Forces and potentials from energy bounds for ¹Σg⁺, ³Σu⁺ and ¹Σu⁺ in Be₂⁶⁺ at R = 1.5 bohr

Two electrons move in the continuum around fixed nuclei: Be(1) and Be(2) are a distance R apart, where R = 1.5. In atomic units Ĥ = h₁ + h₂ + 1/r₁₂, with h = −∇²/2 − 4/r_Be(1) − 4/r_Be(2). Energies omit the nuclear repulsion, 16/1.5 ≈ 10.667. The point group is D∞h, of whose rotations about the z axis only multiples of 45° are used to sort the states. In each of the sectors ¹Σg⁺ (totally symmetric), ³Σu⁺ (transforming like z) and ¹Σu⁺, the levels are E₀ ≤ E₁ ≤ …, with each multiplet counted once. What does an enclosure of E₀ prove about the exact state?

Bounds are rounded outwards (lower ones and ρ down, upper ones up), and the factor 2λ + 2c − s is rounded up. Relative widths come from the printed numbers.

Certified lower bounds on the levels of h include −10.860 (1σg), −10.519 (1σu), −5.001 (2σg) and −3.640 (2σu). Their sums bound the levels of Ĥ, as the repulsion is positive. Bazley's projection, 1/r₁₂ ≥ (Q r₁₂ Q)⁻¹ with Q spanned by the pairs of 35 orbitals, restores part of it:

sector | some low configurations without repulsion | Bazley's E₀ ≥ | Bazley's E₁ ≥
¹Σg⁺ | (1σg)² −21.720, (1σu)² −21.038, 1σg 2σg −15.861 | −20.770 | −19.170
³Σu⁺ | 1σg 1σu −21.379, 1σu 2σg −15.520, 1σg 2σu −14.500 | −20.692 | −14.603
¹Σu⁺ | 1σg 1σu −21.379, 1σu 2σg −15.520, 1σg 2σu −14.500 | −19.257 | −14.446

A normalized ψ of K correlated Gaussians has λ = ⟨Ĥ⟩ and r = (Ĥ − λ)ψ. Even with half its kinetic energy, h is certified to stay above −22. So with T the electrons' kinetic energy and any s > 0, Ĥ + c ≥ (T + s)/2 for c = 44 + s/2. Given ρ ≤ E₁ and μ ≥ ⟨r|(Ĥ + c)⁻¹|r⟩, the weighted Temple inequality bounds λ − E₀ by ε = μ(ρ + c)/(ρ − λ). Where Bazley's bound on E₀ is closer, ε is the distance to that. The part χ of ψ orthogonal to the exact state lies above ρ and has ⟨χ|Ĥ − E₀|χ⟩ ≤ ε, so ‖χ‖² ≤ b = ε/(ρ − λ) and ⟨χ|T|χ⟩ ≤ τ = 2ε + (2λ + 2c − s)b. By hydrogen's inequality ⟨χ|1/r|χ⟩ ≤ ‖χ‖‖∇χ‖, its 1/r₁₂ is at most √(bτ), and its Σ1/r over both electrons twice that. For an operator A ≥ 0, √⟨A⟩ obeys the triangle inequality, so the exact mean lies between the two values (√⟨ψ|A|ψ⟩ ± √⟨χ|A|χ⟩)², once the larger is divided by 1 − b. Each step is rounded outwards, with μ covering the rounding of λ, and each ± has one more unit in its last digit for the rounding of the root before it.

¹Σg⁺ has ρ = −19.17, s = 10 and c = 49. Some smaller bases give:

K | λ | μ | ε | b | τ | √(T in ψ) ± √τ | exact T
16 | −20.753 | 0.00832 | 0.017 | 0.0108 | 0.537 | 3.930 ± 0.734 | [10, 22]
32 | −20.7566 | 0.000586 | 0.0111 | 0.00700 | 0.348 | 3.929 ± 0.591 | [11.1, 20.6]
64 | −20.756844 | 3.43×10⁻⁵ | 0.000645 | 0.000407 | 0.0203 | 3.929 ± 0.144 | [14.3, 16.6]

At K = 128 (12 s), λ = −20.7568566 and μ = 2.70×10⁻⁶. Rounding up, ε = 0.0000508, b = 0.0000508/1.5868566 = 3.21×10⁻⁵, τ = 2·0.0000508 + 46.49·3.21×10⁻⁵ = 0.00160 and √(bτ) = 0.000227.

A | mean in ψ | its root ± √(bound in χ) | exact mean | relative width
T | 15.43696 | 3.9290 ± 0.0401 | [15.12, 15.76] | 4.1%
1/r₁₂ | 0.74793 | 0.8648 ± 0.0152 | [0.721, 0.775] | 7.2%
Σ1/r_Be(1) | 4.61772 | 2.1489 ± 0.0215 | [4.52, 4.72] | 4.3%

³Σu⁺ has ρ = −14.603, s = 10 and c = 49. Some smaller bases give:

K | λ | μ | ε | b | τ | √(T in ψ) ± √τ | exact T
16 | −20.68457 | 0.00161 | 0.00743 | 0.00123 | 0.0723 | 4.004 ± 0.270 | [13.9, 18.3]
32 | −20.685200 | 0.000136 | 0.000770 | 0.000127 | 0.00747 | 4.0044 ± 0.0866 | [15.3, 16.8]
64 | −20.6852536 | 8.82×10⁻⁶ | 0.0000499 | 8.21×10⁻⁶ | 0.000483 | 4.0044 ± 0.0221 | [15.85, 16.22]

At K = 128 (13 s), λ = −20.68525652 and μ = 1.07×10⁻⁶. Rounding up, ε = 0.00000606, b = 0.00000606/6.08225652 = 9.97×10⁻⁷, τ = 2·0.00000606 + 46.63·9.97×10⁻⁷ = 5.87×10⁻⁵ and √(bτ) = 7.66×10⁻⁶.

A | mean in ψ | its root ± √(bound in χ) | exact mean | relative width
T | 16.035005 | 4.00437 ± 0.00768 | [15.97, 16.10] | 0.81%
1/r₁₂ | 0.685412 | 0.82790 ± 0.00278 | [0.6808, 0.6901] | 1.4%
Σ1/r_Be(1) | 4.675709 | 2.16234 ± 0.00393 | [4.658, 4.693] | 0.75%

¹Σu⁺ has ρ = −14.446, s = 10 and c = 49. Some smaller bases give:

K | λ | μ | ε | b | τ | √(T in ψ) ± √τ | exact T
16 | −19.0370 | 0.00631 | 0.0475 | 0.0104 | 0.615 | 3.704 ± 0.786 | [8, 21]
32 | −19.03957 | 0.000557 | 0.00419 | 0.000913 | 0.0540 | 3.704 ± 0.234 | [12.0, 15.6]
64 | −19.039786 | 3.82×10⁻⁵ | 0.000288 | 6.27×10⁻⁵ | 0.00371 | 3.7042 ± 0.0611 | [13.27, 14.18]

At K = 128 (12 s), λ = −19.0397995 and μ = 3.65×10⁻⁶. Rounding up, ε = 0.0000275, b = 0.0000275/4.5937995 = 5.99×10⁻⁶, τ = 2·0.0000275 + 49.93·5.99×10⁻⁶ = 0.000355 and √(bτ) = 4.62×10⁻⁵.

A | mean in ψ | its root ± √(bound in χ) | exact mean | relative width
T | 13.72102 | 3.7042 ± 0.0190 | [13.58, 13.87] | 2.1%
1/r₁₂ | 2.181902 | 1.47713 ± 0.00681 | [2.161, 2.203] | 1.9%
Σ1/r_Be(1) | 4.367841 | 2.08994 ± 0.00963 | [4.327, 4.409] | 1.9%

The total energy E is E₀ ∈ [λ − ε, λ] plus the centres' own [10.6666, 10.6667]. The virial theorem gives the force on a uniform stretch, −R dE/dR = E + ⟨T⟩:

state | E | E + ⟨T⟩ | dE/dR | the frame tends to
¹Σg⁺ | [−10.0904, −10.0901] | [5.0296, 5.6699] | [−3.78, −3.35] | expand
³Σu⁺ | [−10.0187, −10.0185] | [5.9513, 6.0815] | [−4.055, −3.967] | expand
¹Σu⁺ | [−8.3733, −8.3730] | [5.2067, 5.4970] | [−3.67, −3.47] | expand

The exact means are ordered (with overlapping ones in braces) as follows.
T: ¹Σu⁺ < ¹Σg⁺ < ³Σu⁺
1/r₁₂: ³Σu⁺ < ¹Σg⁺ < ¹Σu⁺
Σ1/r_Be(1): ¹Σu⁺ < {¹Σg⁺, ³Σu⁺}